Weighted clusters for the spin-1/2 XXZ model on the bilayer Shastry–Sutherland lattice, J = (1, 1, 1), Δ = 0.5

Spins 1/2 sit on the infinite bilayer Shastry–Sutherland lattice. Its 2D cell has eight sites (A1 to A8), and A2(0,1) is A2 shifted by (0,1) cells. Each cell's 24 bonds form three symmetry classes:
class 1, J₁ = 1: A1–A2, A1–A2(0,1), A1–A3, A1–A3(−1,0), A2–A4, A2–A4(−1,0), A3–A4, A3–A4(0,1), A5–A6, A5–A6(1,0), A5–A8, A5–A8(0,−1), A6–A7, A6–A7(0,−1), A7–A8, A7–A8(−1,0) (in a layer, making separate nets)
class 2, J₂ = 1: A1–A4(−1,1), A2–A3, A5–A7(1,−1), A6–A8 (in a layer, making dimers)
class 3, J₃ = 1: A1–A7, A2–A6, A3–A8, A4–A5 (rungs, making dimers)
H = Σ J (SˣᵢSˣⱼ + SʸᵢSʸⱼ + Δ SᶻᵢSᶻⱼ) counts each bond once, with Δ = 0.5 and ħ = 1. Bound the ground-state energy per site, e.

Bounds are rounded outwards (lower ones down, upper ones up), and a tiny safety margin can shift even round values. Unless stated otherwise, gaps and percentages come from the printed numbers.

Let t₁, t₂, t₃ be the means of ⟨SˣSˣ + SʸSʸ⟩ over each class and z₁, z₂, z₃ those of ⟨SᶻSᶻ⟩ over each class. Then e = 2t₁ + 0.5 t₂ + 0.5 t₃ + z₁ + 0.25 z₂ + 0.25 z₃. One bond splits by its total Sᶻ, with levels −0.625, 0.375, 0.125. Term by term, e ≥ −3 × 0.625 = −1.8750.

Any state bounds e from above. These repeat a unit along the given cell vectors, perhaps with commuting or disjoint gates on top, so that interval arithmetic can evaluate them on the infinite lattice.
optimized unit | repeated by | e ≤
eight unentangled spins | (1,0) (0,1) | −0.5 + 10⁻⁶
eight spins with 24 commuting gates exp(−iθSᶻSᶻ), one a bond, in local axes | (1,0) (0,1) | −0.5958
one 16-site cluster | (1,0) (0,2) | −0.5798
one 16-site cluster joined by four 4-site gates | (1,0) (0,2) | −0.6085

For Anderson's cluster bound, spread one cell's total couplings, 16 for t₁, 4 for t₂, 4 for t₃, 8 for z₁, 2 for z₂ and 2 for z₃, over the matching terms in a cluster, to make an operator W. Averaged over its symmetry copies, ⟨W⟩ = 8e in the ground state, so e ≥ λ/8 for its lowest eigenvalue λ. The weights can be tuned, and other terms added with weights that cancel over equivalent places, since neither changes that average. These are six of 50 clusters tried with tuned weights, each the best trade-off of bound and simplicity in its size range, except V, picked as a weaker contrast:
I, A1 with five of its six neighbours: A1, A7, A2, A3, A2(0,1), A3(−1,0)
II, A1 with its six neighbours and one further site: A1, A4(−1,1), A7, A2, A3, A4, A2(0,1), A3(−1,0)
III, A1 with its six neighbours and three further sites: A1, A4(−1,1), A7, A2, A3, A4, A2(0,1), A3(−1,0), A6(0,1), A8(−1,0)
IV, a class-3 bond with its ten neighbours: A1, A7, A4(−1,1), A5(−1,1), A2(0,1), A3(−1,0), A6(0,1), A8(−1,0), A2, A3, A6, A8
V, a square with eight of its twelve neighbours: A1, A7, A5(−1,1), A4(−1,1), A2, A3, A6, A8, A2(−1,1), A3(−1,1), A6(−1,1), A8(−1,1)
VI, A1 with its six neighbours and seven further sites: A1, A4(−1,1), A7, A2, A3, A4, A2(0,1), A3(−1,0), A6, A8, A4(−1,0), A4(0,1), A6(0,1), A8(−1,0)

The table has certified lower bounds on e, with the number of free weights in brackets. The gap is from a row's best bound to the best trial state's energy, relative to that energy's magnitude, 0.6085.
cluster | sites | bonds by class | equal weights | tuned weights | added pair terms | added four-site terms | gap | seconds
I | 6 | 4+1+1 | −0.8751 | −0.6986 (2) | −0.6817 (4) | none free | 12% | 0.2
II | 8 | 8+2+1 | −0.7927 | −0.6771 (8) | −0.6717 (12) | −0.6709 (20) | 10% | 0.7
III | 10 | 10+2+3 | −0.7689 | −0.6692 (12) | −0.6558 (24) | not run | 7.8% | 1
IV | 12 | 12+4+6 | −0.7485 | −0.6575 (12) | −0.6486 (18) | not run | 6.6% | 4
V | 12 | 8+6+6 | −0.9019 | −0.7717 (4) | −0.7648 (6) | not run | 26% | 2
VI | 14 | 16+3+5 | −0.7266 | −0.6504 (22) | −0.6401 (68) | not run | 5.2% | 56
On VI, tuned weights close 65% of the gap from −0.7266 and added pair terms 8.7%. The 10 sites of III beat the 12 of V by 0.109.

Number the sites of IV from 1 to 12. Each row's terms share its weight evenly.
for | terms | equal weight | mean in a ground state of that W | tuned weight
t₁ | 1–5, 1–6, 2–7, 2–8 | 16/3 | −0.284 | 5.57
t₁ | 1–9, 1–10, 2–11, 2–12 | 16/3 | −0.138 | 8.9
t₁ | 3–5, 3–6, 4–7, 4–8 | 16/3 | −0.328 | 1.53
t₂ | 1–3, 2–4 | 2 | 0.174 | 1.54
t₂ | 9–10, 11–12 | 2 | −0.145 | 2.46
t₃ | 1–2 | 2/3 | −0.199 | 4.05
t₃ | 3–4 | 2/3 | −0.195 | −0.04
t₃ | 5–7, 6–8 | 4/3 | −0.212 | 0.02
t₃ | 9–11, 10–12 | 4/3 | −0.388 | −0.03
z₁ | 1–5, 1–6, 2–7, 2–8 | 8/3 | −0.103 | 5.98
z₁ | 1–9, 1–10, 2–11, 2–12 | 8/3 | −0.050 | 1.71
z₁ | 3–5, 3–6, 4–7, 4–8 | 8/3 | −0.131 | 0.31
z₂ | 1–3, 2–4 | 1 | 0.038 | 1.46
z₂ | 9–10, 11–12 | 1 | −0.075 | 0.54
z₃ | 1–2 | 1/3 | −0.051 | 0.85
z₃ | 3–4 | 1/3 | −0.053 | −0.03
z₃ | 5–7, 6–8 | 2/3 | −0.057 | 1.12
z₃ | 9–11, 10–12 | 2/3 | −0.178 | 0.06
Equal weights let t₁ be −0.328 on 3–5 but −0.138 on the equivalent 1–9. Tuning gives these two terms the weights 0.38 and 2.2, and both means become −0.254 in a mixture of the tuned W's lowest states. For total Sᶻ = 0, 1, 2, 3, 4, W's lowest levels are −5.2598, −5.2608, −5.1646, −4.9153, −4.4011, and no other sector goes below the least of them. With these rounded weights, interval Cholesky factorization proves W ≥ −5.2609, so e ≥ −0.6577. The table's −0.6575 comes from a separate certificate, with the weights tuned to seven decimals.

That optimum still tells apart operators that the lattice makes equivalent. Added terms equalize the sets (a), (b) and (c) in turn, each the best of up to four tried, using five of the six further free weights.
set | added terms | mean just before its turn | weight
(a) | SˣSˣ + SʸSʸ on 1–4, 2–3 | −0.134 | 1.29
(a) | SˣSˣ + SʸSʸ on 9–12, 10–11 | −0.232 | −1.29
(b) | Sᶻ₁Sᶻ₇, Sᶻ₁Sᶻ₈, Sᶻ₂Sᶻ₅, Sᶻ₂Sᶻ₆ | 0.025 | 3.07
(b) | Sᶻ₁Sᶻ₁₁, Sᶻ₁Sᶻ₁₂, Sᶻ₂Sᶻ₉, Sᶻ₂Sᶻ₁₀ | 0.016 | −2.62
(b) | Sᶻ₃Sᶻ₇, Sᶻ₃Sᶻ₈, Sᶻ₄Sᶻ₅, Sᶻ₄Sᶻ₆ | 0.013 | −0.45
(c) | SˣSˣ + SʸSʸ on 1–7, 1–8, 2–5, 2–6 | 0.209 | 3.22
(c) | SˣSˣ + SʸSʸ on 1–11, 1–12, 2–9, 2–10 | 0.198 | −3.26
(c) | SˣSˣ + SʸSʸ on 3–7, 3–8, 4–5, 4–6 | 0.192 | 0.04
The 18 earlier weights are now 5.52, 9.57, 0.91, 1.83, 2.17, 4.71, 0.13, 0.23, −1.07, 7.35, 0.25, 0.4, 1.53, 0.47, 0.9, −0.15, 1.06, 0.19. With this rounding, W ≥ −5.1933, so e ≥ −0.6492, a gain of 0.0085. With unrounded weights, the three steps bring 57%, 11% and 32% of the gain. The table's −0.6486 comes from a separate certificate, with all 18 free weights tuned to seven decimals.

The best lower bound is the table's entry for VI with added pair terms, whose certificate isn't printed. So −0.6401 ≤ e ≤ −0.6085, which is 0.1085 to 0.1401 below the unentangled state's −0.5. Diagonalizing 16 sites with periods (1,1) (1,−1) gives an uncertified −0.6299.
uncertified mean | optimum of cluster VI | best trial state | difference × coefficient in e
t₁ | −0.2569 | −0.2517 | 0.0104
t₂ | 0.1741 | 0.1887 | 0.0073
t₃ | −0.2760 | −0.2721 | 0.0020
z₁ | −0.0593 | −0.0521 | 0.0072
z₂ | 0.0078 | 0.0156 | 0.0020
z₃ | −0.0714 | −0.0614 | 0.0025
The last column adds up to 0.0314, which differs from cluster VI's gap of 0.0316 owing to rounding.

Retuning cluster IV, without added terms, at other values of Δ gives these bounds, beside some of its uncertified means:
Δ | e ≥ | z₁ | z₂ | z₃
−0.1 | −0.5767 | −0.05 | 0.02 | −0.05
0.1 | −0.5996 | −0.05 | 0.01 | −0.05
0.3 | −0.6262 | −0.06 | 0.01 | −0.06
0.7 | −0.6948 | −0.08 | 0.01 | −0.10
0.9 | −0.7387 | −0.10 | 0.03 | −0.11
1.3 | −0.8486 | −0.14 | 0.09 | −0.16
Used as a trial state at another Δ, the original ground state has energy e + (2z₁ + 0.5 z₂ + 0.5 z₃)(Δ − 0.5), which can't be below that row's bound. Since e ≤ −0.6085, Δ = 1.3 gives 2z₁ + 0.5 z₂ + 0.5 z₃ ≥ (−0.8486 + 0.6085)/0.8 ≥ −0.301 and Δ = −0.1 gives 2z₁ + 0.5 z₂ + 0.5 z₃ ≤ (−0.5767 + 0.6085)/(−0.6) ≤ −0.053.